Charge transfer with seven strictly correlated electrons on 7 sites of a simple cubic lattice

A finite lattice model has seven electrons, at most two per site. The sites are A (1,0,0), B (2,1,0), C (0,0,1), D (1,0,1), E (1,1,1), F (2,1,1), G (0,1,2). The Coulomb pair energy 60/r is rounded to w = 60, 42, 35, 27, 24, 21 at squared distances r² = 1, 2, 3, 5, 6, 8. A pair on one site has w = 90. For 0 ≤ x ≤ 1 the mean occupations are ρ = A 1.5, B 1.2, C x, D 0.45, E 1.45, F 2 − x, G 0.4. A plan is a mixture of configurations (lists of occupied sites) with these means, and V(x) is the least mean repulsion of any plan.

The pair energies are
   A  B  C  D  E  F  G
A 90 42 42 60 42 35 24
B    90 24 35 42 60 21
C       90 60 42 27 42
D          90 60 42 35
E             90 60 42
F                90 27
G                   90

Lower bounds. For a potential u on the sites, let c be the least of repulsion minus summed u over the 393 configurations. Averaging over a plan gives V(x) ≥ c + Σ u_i ρ_i(x), a line of slope u_C − u_F. Each u below is optimal at the stated x, and a configuration that attains c is in brackets.
1. At x = 0, u = (106, 153, 24, 112, 171, 185, 0) has c = 1106 − 1077 = 29 (AABEEFF) and Σuρ = 1010.95 − 161x, so V ≥ 1039.95 − 161x.
2. At x = 1, u = (98, 102, 49, 115, 138, 122, 0) has c = 985 − 745 = 240 (AABCEEF) and Σuρ = 765.25 − 73x, so V ≥ 1005.25 − 73x.
3. Lines 1 and 2 cross at x ≈ 0.39, where u = (124, 131, 39, 130, 171, 160, 0) has c = 985 − 920 = 65 (AABCEEF) and Σuρ = 969.65 − 121x, so V ≥ 1034.65 − 121x.
4. Lines 1 and 3 cross at x ≈ 0.13, where u = (124, 153, 39, 130, 171, 182, 0) has c = 974 − 975 = −1 (AABCEFF) and Σuρ = 1040.05 − 143x, so V ≥ 1039.05 − 143x.
5. Lines 2 and 3 cross at x ≈ 0.61, where u = (103, 110, 46, 116, 145, 134, 0) has c = 985 − 786 = 199 (AABCEEF) and Σuρ = 816.95 − 88x, so V ≥ 1015.95 − 88x.
6. Lines 3 and 5 cross at x ≈ 0.57, where u = (124, 131, 46, 137, 166, 155, 0) has c = 985 − 912 = 73 (AABCEEF) and Σuρ = 955.55 − 109x, so V ≥ 1028.55 − 109x.
7. Lines 2 and 5 cross at x ≈ 0.71, where u = (99, 99, 46, 116, 138, 123, 0) has c = 985 − 742 = 243 (AABCEEF) and Σuρ = 765.6 − 77x, so V ≥ 1008.6 − 77x.
8. Lines 3 and 6 cross at x ≈ 0.51, where u = (124, 131, 39, 130, 166, 155, 0) has c = 985 − 905 = 80 (AABCEEF) and Σuρ = 952.4 − 116x, so V ≥ 1032.4 − 116x.
9. Lines 5 and 7 cross at x ≈ 0.67, where u = (103, 103, 46, 116, 138, 127, 0) has c = 985 − 758 = 227 (AABCEEF) and Σuρ = 784.4 − 81x, so V ≥ 1011.4 − 81x.
10. Lines 2 and 7 cross at x ≈ 0.84, where u = (99, 102, 49, 116, 138, 123, 0) has c = 985 − 748 = 237 (AABCEEF) and Σuρ = 769.2 − 74x, so V ≥ 1006.2 − 74x.

Upper bounds. At both ends, and wherever the highest line changes, a plan attains it:
x = 0: 0.45 AABEEFF + 0.3 ABDEFFG + 0.15 ABBDEFF + 0.05 AABEFFG + 0.05 ABBEFFG costs 0.45·1106 + 0.3·941 + 0.15·1094 + 0.05·935 + 0.05·982 = 1039.95.
Lines 1 and 4, x = 0.9/18 = 0.05: 0.4 AABEEFF + 0.3 ABDEFFG + 0.15 ABBDEFF + 0.1 AABEFFG + 0.05 ABBCEEF costs 0.4·1106 + 0.3·941 + 0.15·1094 + 0.1·935 + 0.05·992 = 1031.9.
Lines 4 and 3, x = 4.4/22 = 0.2: 0.3 ABDEFFG + 0.25 AABEEFF + 0.15 AABCEFF + 0.15 ABBDEEF + 0.1 AABEFFG + 0.05 ABBCEEF costs 0.3·941 + 0.25·1106 + 0.15·974 + 0.15·1083 + 0.1·935 + 0.05·992 = 1010.45.
Lines 3 and 8, x = 2.25/5 = 0.45: 0.3 ABDEFFG + 0.25 AABCEEF + 0.15 AABCEFF + 0.15 ABBDEEF + 0.1 AABEFFG + 0.05 ABBCEEF costs 0.3·941 + 0.25·985 + 0.15·974 + 0.15·1083 + 0.1·935 + 0.05·992 = 980.2.
Lines 8 and 6, x = 3.85/7 = 0.55: 0.35 AABCEEF + 0.3 ABDEFFG + 0.15 AABCEFF + 0.1 ABBDEFG + 0.05 ABBCEEF + 0.05 ABBDEEF costs 0.35·985 + 0.3·941 + 0.15·974 + 0.1·917 + 0.05·992 + 0.05·1083 = 968.6.
Lines 6 and 5, x = 12.6/21 = 0.6: 0.4 AABCEEF + 0.25 ABDEFFG + 0.15 ABBDEFG + 0.1 AABCEFF + 0.05 ABBCEEF + 0.05 ABCDEFF costs 0.4·985 + 0.25·941 + 0.15·917 + 0.1·974 + 0.05·992 + 0.05·987 = 963.15.
Lines 5 and 9, x = 4.55/7 = 0.65: 0.45 AABCEEF + 0.2 ABBDEFG + 0.15 ABDEFFG + 0.1 ABCDEFF + 0.05 AABCEFF + 0.05 ABCEFFG costs 0.45·985 + 0.2·917 + 0.15·941 + 0.1·987 + 0.05·974 + 0.05·871 = 958.75.
Lines 9 and 7, x = 2.8/4 = 0.7: 0.45 AABCEEF + 0.2 ABBDEFG + 0.15 ABCDEFF + 0.1 ABDEFFG + 0.05 AABCEFG + 0.05 ABCEFFG costs 0.45·985 + 0.2·917 + 0.15·987 + 0.1·941 + 0.05·847 + 0.05·871 = 954.7.
Lines 7 and 10, x = 2.4/3 = 0.8: 0.45 AABCEEF + 0.2 ABBDEFG + 0.15 ABCDEFF + 0.1 ABCDEFG + 0.05 AABCEFG + 0.05 ABCEFFG costs 0.45·985 + 0.2·917 + 0.15·987 + 0.1·864 + 0.05·847 + 0.05·871 = 947.
Lines 10 and 2, x = 0.95: 0.45 AABCEEF + 0.25 ABCDEFG + 0.15 ABBCDEF + 0.05 AABCEFG + 0.05 ABBDEFG + 0.05 ABCEFFG costs 0.45·985 + 0.25·864 + 0.15·966 + 0.05·847 + 0.05·917 + 0.05·871 = 935.9.
x = 1: 0.45 AABCEEF + 0.3 ABCDEFG + 0.15 ABBCDEF + 0.05 AABCEFG + 0.05 ABBCEFG costs 0.45·985 + 0.3·864 + 0.15·966 + 0.05·847 + 0.05·851 = 932.25.
Mixing neighbouring plans attains it in between, so V is exact throughout. Its greatest sag below its end-to-end chord is 12.18, and relative to that the largest gap was 86% with 2 lines, 12% with 3 or 4, 5.7% with 5, 4.1% with 6, 2.4% with 7, 1.0% with 8 and 0.92% with 9.

At a kink two potentials are optimal, so their difference stops a combination of counts n from fluctuating:
x | slope | in every optimal plan
0.05 | −161 → −143 | 6n(AD) + 5n(C) − n(F) = 10, and also n(ACD) = 2
0.2 | −143 → −121 | n(BF) = 3
0.45 | −121 → −116 | n(EF) = 3
0.55 | −116 → −109 | n(CD) = 1
0.6 | −109 → −88 | n(CG) = 1
0.65 | −88 → −81 | n(BEF) = 4
0.7 | −81 → −77 | n(ABF) = 4
0.8 | −77 → −74 | n(BC) = 2
0.95 | −74 → −73 | n(ADF) = 3
For any bias b between −143 and −121, V(x) − bx is least at x = 0.2.